Bound states of a tree with three attractive vertices and four leads

The wires are AB, AC of length 1; BD, BE, EF of length 2. Half-infinite leads start at A (two of them), E and F. A continuous ψ has the energy ∫ψ′² + Σαψ(vertex)², with α = −1 at A, E and F; α = 0 at B, C and D. Count the levels λ = −κ² below the continuum, and bound them.

Bounds on λ and κ are rounded outwards (lower ones down, upper ones up), and for the supersolution κ coth κℓ is rounded down and κ/sinh κℓ up. Percentages and factors come from the printed bounds, and are rounded up.

For given vertex values, named after the vertices, the least energy is approached with ψ linear on the wires and nearly constant on the leads:

A² + 2B² + C² + D²/2 − F²/2 − 2AB − 2AC − BD − BE − EF
= (C − A)² + (1/2)(D − B)² − (1/2)(F + E)² + (1/2)(E − B)² + (B − A)² − A².

With two negative squares, there are exactly two negative levels.

Cutting every wire at its midpoint lowers all levels, and forcing ψ = 0 at a vertex's neighbours raises the lowest. Either way, each attractive vertex is left at the centre of a star, whose κ solves one equation.

vertex | cut star | pinned star
A | κ[2 + 2 tanh(κ/2)] = 1, κ ≤ 0.416 | unbound: Σ1/ℓ = 2 ≥ 1
E | κ[1 + 2 tanh(κ)] = 1, κ ≤ 0.514 | unbound: Σ1/ℓ = 1 ≥ 1
F | κ[1 + tanh(κ)] = 1, κ ≤ 0.64 | κ[1 + coth(2κ)] = 1, κ ≥ 0.398

So −0.410 ≤ λ₁ ≤ −0.158.

For given vertex values, the least energy plus κ²∫ψ² is a quadratic form. Its matrix Q has the diagonal α + κ×(leads) + Σκ coth κℓ and the off-diagonals −κ/sinh κℓ. At κ = 0.55, (κ coth κℓ, κ/sinh κℓ) is (1.098, 0.952) for ℓ = 1; (0.687, 0.412) for ℓ = 2. Rounded down and applied to (3, 4, 3, 3, 11, 20), Q gives

A: 2.296×3 − 0.952×(4 + 3) = 0.224
B: 2.472×4 − 0.952×3 − 0.412×(3 + 11) = 1.264
C: 1.098×3 − 0.952×3 = 0.438
D: 0.687×3 − 0.412×4 = 0.413
E: 0.924×11 − 0.412×(4 + 20) = 0.276
F: 0.237×20 − 0.412×11 = 0.208

Such a positive vector with no negative row (a supersolution) makes Q positive semidefinite, so λ₁ ≥ −0.3025. In general Q has one negative pivot for each level below −κ². Take the pivots from A to F.

At κ = 0.539 they are 2.27, 2.05, 0.616, 0.586, 0.790, 0.0012, and at 0.538 the negative one is F's −0.0014, so −0.2906 ≤ λ₁ ≤ −0.2894.
At κ = 0.267 they are 1.58, 1.50, 0.152, 0.140, −1.22, 1.9×10⁻⁵, and at 0.266 the negative ones are E's −1.3 and F's −0.015, so −0.07129 ≤ λ₂ ≤ −0.07075.

Against those upper bounds, κ² of the deepest cut stars overstates the binding energies by at most 42% and a factor of 3.8, and the supersolution, with κ set just above the numerical ground state's, overstates the first by at most 4.6%.

With R the inverse of the zero-energy form's matrix, changing one α by −1/Rᵥᵥ makes that form singular, and a level passes through zero.

vertex | α | Rᵥᵥ | the count becomes
A | −1 | −1 | 1 for α ≥ 0
B | 0 | 0 | 2 for every α
C | 0 | 0 | 2 for every α
D | 0 | 2 | 3 for α < −1/2
E | −1 | 2 | 3 for α < −3/2
F | −1 | 0 | 2 for every α